The third gap of the optical superlattice −1.5 cos 2x + 4 cos 4x

An atom on the infinite line has H = −d²/dx² + V with V = −1.5 cos 2x + 4 cos 4x, of period π, in recoil units. Bound the gap between bands 3 and 4.

Bounds are rounded outwards (lower ones down, upper ones up). Percentages, and bounds on the gap for this V, come from the printed numbers.

V is even, so by Floquet theory gap n lies between the levels aₙ and bₙ that grow out of cos nx and sin nx. Here they are a₃ and b₃, of antiperiod π. Subdividing the period proves V ≥ v = −4.08, against −5.5 from the amplitudes alone.

a₃ is the second level among cos x, cos 3x, cos 5x, …, where
V cos x = −0.75 cos x + 1.25 cos 3x + 2 cos 5x
V cos 3x = 1.25 cos x − 0.75 cos 5x + 2 cos 7x
V cos 5x = 2 cos x − 0.75 cos 3x − 0.75 cos 7x + 2 cos 9x
V cos 7x = 2 cos 3x − 0.75 cos 5x − 0.75 cos 9x + 2 cos 11x
Twice the mean of f(H − E)g, for f and g up to cos 7x, is the matrix

  [0.25 − E, 1.25, 2, 0]
  [1.25, 9 − E, −0.75, 2]
  [2, −0.75, 25 − E, −0.75]
  [0, 2, −0.75, 49 − E]

At E = 9.0659 its pivots in Gaussian elimination (exact in sign) are −8.82, 0.111, 14.4 and −0.0249. As two are negative, min–max gives a₃ < 9.0659. On the omitted waves H − E ≥ q² + v − E, where q ≥ 9 is the wave number. So the Schur complement is at least the matrix minus Σ uuᵀ/(q² + v − E), with u each wave's column of couplings. For the lower bound take E = 9.0656:

omitted | u | denominator
cos 9x | (0, 0, 2, −0.75) | 81 − 4.08 − 9.0656 = 67.8544
cos 11x | (0, 0, 0, 2) | 121 − 4.08 − 9.0656 = 107.8544

The entries that change are
(3, 3): 15.9344 − 4/67.8544 ≈ 15.87545
(3, 4): −0.75 + 1.5/67.8544 ≈ −0.72789
(4, 4): 39.9344 − 0.5625/67.8544 − 4/107.8544 ≈ 39.88902

The pivots become −8.82, 0.112, 14.4 and 0.0147. As only one is negative, a₃ ≥ 9.0656.

b₃ is the second level among sin x, sin 3x, sin 5x, …, where
V sin x = 0.75 sin x − 2.75 sin 3x + 2 sin 5x
V sin 3x = −2.75 sin x − 0.75 sin 5x + 2 sin 7x
V sin 5x = 2 sin x − 0.75 sin 3x − 0.75 sin 7x + 2 sin 9x
V sin 7x = 2 sin 3x − 0.75 sin 5x − 0.75 sin 9x + 2 sin 11x
Up to sin 7x the matrix is

  [1.75 − E, −2.75, 2, 0]
  [−2.75, 9 − E, −0.75, 2]
  [2, −0.75, 25 − E, −0.75]
  [0, 2, −0.75, 49 − E]

At E = 9.7222 its pivots are −7.97, 0.226, 6.62 and −0.0238. As two are negative, b₃ < 9.7222. For the lower bound take E = 9.7214:

omitted | u | denominator
sin 9x | (0, 0, 2, −0.75) | 81 − 4.08 − 9.7214 = 67.1986
sin 11x | (0, 0, 0, 2) | 121 − 4.08 − 9.7214 = 107.1986

The entries that change are
(3, 3): 15.2786 − 4/67.1986 ≈ 15.21907
(3, 4): −0.75 + 1.5/67.1986 ≈ −0.72768
(4, 4): 39.2786 − 0.5625/67.1986 − 4/107.1986 ≈ 39.23292

The pivots become −7.97, 0.227, 6.60 and 0.0223. As only one is negative, b₃ ≥ 9.7214.

So 0.6555 ≤ b₃ − a₃ ≤ 0.6566. With other numbers of waves in each sector:

waves | a₃ | b₃ | uncertainty/gap | time
2 | [9.04, 9.18] | [9.66, 9.93] | 63% | 2 ms
3 | [9.05, 9.17] | [9.711, 9.808] | 33% | 2 ms
4 | [9.06563, 9.06585] | [9.72144, 9.72215] | 0.14% | 2 ms
5 | [9.065643, 9.065732] | [9.721487, 9.721566] | 0.026% | 2 ms
6 | [9.06564683, 9.06564691] | [9.72149058, 9.72149086] | 5.5×10⁻⁵% | 3 ms

The gap therefore lies in [0.65584367, 0.65584403].

Perturbatively, a₃ − b₃ is about twice the amplitude for scattering from wave number −3 to 3. Keeping only forward steps:
−3 → −1 → 1 → 3: (−0.75)×(−0.75)×(−0.75)/(8×8) ≈ −0.006592
−3 → −1 → 3: (−0.75)×2/8 ≈ −0.1875
−3 → 1 → 3: 2×(−0.75)/8 ≈ −0.1875
Twice their sum is about −0.763, which is 1.16 times the true value.

Changing one amplitude:

amplitude of cos 4x | a₃ − b₃
−4 | [0.659, 0.660]
0 | [−0.0131, −0.0130]
2 | [−0.370, −0.369]
4 | [−0.656, −0.655]
8 | [−0.944, −0.943]
12 | [−0.949, −0.948]

The change of sign proves that gap 3 closes for some amplitude between −4 and 0.